Consistent marginals for a spin-½ chain with XXX, XZ and YY terms

Each site n ∈ ℤ has a spin ½, with Pauli matrices Xₙ, Yₙ, Zₙ, and

H = Σₙ [XₙXₙ₊₁Xₙ₊₂ − 0.5 XₙZₙ₊₁ − 2 YₙYₙ₊₁].

Bound the ground-state energy per site, e, by requiring a cluster's density matrix to look translation invariant.

Gaps and percentages come from the printed, rounded numbers, unless stated otherwise.

On sites 1…4, sharing each term equally among its copies gives

K = (1/2) (X₁X₂X₃ + X₂X₃X₄) − (1/6) (X₁Z₂ + X₂Z₃ + X₃Z₄) − (2/3) (Y₁Y₂ + Y₂Y₃ + Y₃Y₄),

whose translates add up to H. The lowest of the 16 levels of K is −2.3966. So e ≥ −2.397 (bounds are verified and rounded outwards). Averaged over translations, the true state has the same reduced density matrix (marginal) on sites 1, 2, 3 and on 2, 3, 4, and minimizing ⟨K⟩ under that condition raises the bound to −2.284. To see what matters, each row below requires one more operator to have the same mean on all its copies in the cluster. Each was picked for its gain and simplicity, from up to 13 tried at that step.

operator | copies' means in the previous optimal density matrix | e ≥ | part of the full gain so far | lost if only this row is dropped (from unrounded values)
Xₙ | 0.56, 0.002, 0.005, 0.55 | −2.376 | 19% | 0.2%
YₙYₙ₊₁ | 0.81, 0.95, 0.81 | −2.358 | 35% | 72%
XₙZₙ₊₁ | 0.36, 0.08, 0.40 | −2.292 | 93% | 7%
ZₙXₙ₊₁ | 0.250, 0.190, 0.198 | −2.288 | 96% | 5%
ZₙZₙ₊₁ | −0.31, −0.04, −0.34 | −2.287 | 97% | 0.9%
XₙXₙ₊₁Xₙ₊₂ | −0.433, −0.429 | −2.286 | 98% | 0.8%

The multipliers of these conditions add terms that cancel between translates. Rounded, they give the certificate

K′ = 0.12 X₁X₂X₃ + 0.88 X₂X₃X₄ − 0.2 X₁Z₂ − 0.32 X₂Z₃ + 0.02 X₃Z₄ − 1.76 Y₁Y₂ + 0.02 Y₂Y₃ − 0.26 Y₃Y₄ + 0.18 Z₁X₂ − 0.16 Z₂X₃ − 0.02 Z₃X₄.

The multiplier of Xₙ rounds to zero. The multiplier of ZₙZₙ₊₁ rounds to zero. The lowest of the 16 levels of K′ is −2.2906. So e ≥ −2.291. The last row's −2.286 uses the multipliers before rounding, and the full −2.284 uses all the conditions, in separate certificates.

Matrix-product states of bond dimension χ give e ≤ −2.058 (χ = 2), −2.102 (χ = 4), −2.157 (χ = 8) and −2.159 (χ = 16 to 32). The best product state found has −2.000, so the correlation energy is about 0.159. The table's three lower bounds impose no condition, equal means for the terms of H, and equal marginals. The gap from the third to −2.159 is given relative to the correlation energy.

cluster | states | no condition | terms of H | marginals | gap | time
1, 2, 3 | 8 | −3.032 | −3.032 | −3.018 | 540% | 0.3 s
1…4 | 16 | −2.397 | −2.292 | −2.284 | 79% | 0.02 s
1…5 | 32 | −2.390 | −2.286 | −2.272 | 71% | 0.03 s
1…6 | 64 | −2.354 | −2.272 | −2.262 | 65% | 0.1 s
1…7 | 128 | −2.273 | −2.205 | −2.195 | 23% | 3 s

Hence −2.195 ≤ e ≤ −2.159. The lower bound comes from the marginals on sites 1…7, by a separate certificate that is not printed. On sites 1…7, operators outside H close 22% of the gap left at −2.205.

uncertified mean | optimum on 4 spins | on 7 | trial state
XₙXₙ₊₁Xₙ₊₂ | −0.424 | −0.322 | −0.261
XₙZₙ₊₁ | 0.190 | 0.165 | 0.129
YₙYₙ₊₁ | 0.882 | 0.895 | 0.917
Xₙ | −0.003 | 0.005 | 0.011
ZₙXₙ₊₁ | 0.185 | 0.161 | 0.125
ZₙZₙ₊₁ | 0.003 | 0.007 | 0.007

The optimum has entropy 1.19 bits on sites 1…4 but 1.39 on 1, 2, 3, a drop that no translation-invariant state can have. On 1…7 the drop is 0.23 bits.

With coefficient g on O = YₙYₙ₊₁, equal marginals within sites 1…6 and freshly optimized trial states with χ ≤ 16 give:

g | e ≥ | e ≤ | product state | gap | ⟨O⟩ at the optimum | in the trial state
−0.5 | −1.159 | −1.108 | −1.041 | 76% | 0.443 | 0.261
−1 | −1.451 | −1.345 | −1.041 | 35% | 0.697 | 0.654
−2 | −2.262 | −2.159 | −2.000 | 65% | 0.886 | 0.917
−3 | −3.182 | −3.105 | −3.000 | 73% | 0.943 | 0.964
−4 | −4.138 | −4.078 | −4.000 | 77% | 0.967 | 0.980